Barta's bound for the Heisenberg model on a 12-site fragment of the honeycomb lattice

For 12 spins 1/2, H = Σ Sᵢ·Sⱼ over 12 bonds: 1–4, 2–3, 2–5, 4–5, 4–6, 5–7, 6–8, 7–9, 8–9, 8–11, 9–12, 10–11. Bound the lowest energy E with total Sᶻ = 0, and the step from E to the lowest energy with Sᶻ = 1.

Bounds are rounded outwards (lower ones down, upper ones up) unless marked “about”. Errors and the step's range come from the printed bounds.

Rotating the sublattice {1,3,5,6,9,11} by π about z (Marshall) makes every exchange element −1/2, so E ≥ min Hψ/ψ for any ψ > 0 on the 924 configurations with 6 spins down. By Lieb–Mattis the ground state has spin (6 − 6)/2 = 0, so E is its energy. If a counts antiparallel bonds, ψ = 1 has Hψ/ψ = 3 − a. As a is at most 12 and averages 12×2×6×6/(12×11) = 72/11, −9 ≤ E ≤ −3.545.

Take ψ = tᵃ with t = 1.38. Exchanging an antiparallel bond's spins adds −½t^(the change in a) to the diagonal energy. The worst configuration at each a:
a | configurations | down spins of the worst | Hψ/ψ
12 | 2 | {1,3,5,6,9,11} | −3 − ½(2t⁻¹ + 2t⁻² + 6t⁻³ + 2t⁻⁴) ≥ −5.667
11 | 4 | {1,3,5,6,9,10} | −2.5 − ½(t + 2t⁻¹ + 3t⁻² + 4t⁻³ + t⁻⁴) ≥ −5.602
10 | 22 | {3,4,5,8,9,10} | −2 − ½(2 + 8t⁻¹) ≥ −5.899
9 | 84 | {1,3,6,7,9,11} | −1.5 − ½(t³ + t + 2 + 2t⁻¹ + t⁻² + 2t⁻³) ≥ −5.872
8 | 156 | {1,3,6,7,9,10} | −1 − ½(t³ + 2t + 3 + 2t⁻¹) ≥ −5.919
7 | 200 | {1,3,7,8,9,10} | −0.5 − ½(t³ + 2t² + 2t + 2t⁻¹) ≥ −5.824
6 | 204 | {1,3,7,8,9,11} | −½(2t³ + 2t² + 2t) ≥ −5.913
5 | 148 | {2,4,5,6,8,11} | 0.5 − ½(t⁴ + t³ + t² + 2t) ≥ −4.960
4 | 86 | {1,4,5,7,10,11} | 1 − ½(4t³) ≥ −4.257
3 | 12 | {2,3,5,7,10,11} | 1.5 − ½(t⁴ + 2t³) ≥ −2.942
2 | 6 | {1,4,6,8,10,11} | 2 − ½(2t⁴) ≥ −1.627
So E ≥ −5.919. Raising t worsens the row a = 8, and lowering it a = 10. Numerically, those values of a hold 16% and 20% of the true state's weight.

For comparison, H is the sum of the stars of 1, 2 and 3 bonds around {1,3,5,6,9,11}, with the minima −(1 + 2)/4, −(2 + 2)/4 and −(3 + 2)/4, so E ≥ −2×0.75 − 2×1 − 2×1.25 = −6.

The eigenvector certifies −5.23554 ≤ E ≤ −5.23553. Barta's and Rayleigh's bounds, each optimized, with parameters counted after symmetry and errors relative to that upper end:
  tᵃ (1 parameter): −5.907 (13%) and −4.894 (6.5%)
  a factor per bond (6 parameters): −5.563 (6.3%) and −5.134 (1.9%)
  + pairs at distance 2 (14 parameters, 0.1 s): −5.488 (4.8%) and −5.168 (1.3%)
  + all pairs (30 parameters, 0.2 s): −5.346 (2.1%) and −5.219 (0.32%)
Rayleigh's best t is about 1.626, and at its unrounded value Barta's bound is about −8.6.

With 5 spins down, such functions give [−5.075, −4.906]. So by them alone the singlet–triplet gap lies between −5.075 + 5.219 = 0.144 and −4.906 + 5.346 = 0.44. That sector's eigenvector certifies [−4.91654, −4.91653], and the two eigenvectors narrow the difference to [0.31899, 0.31901].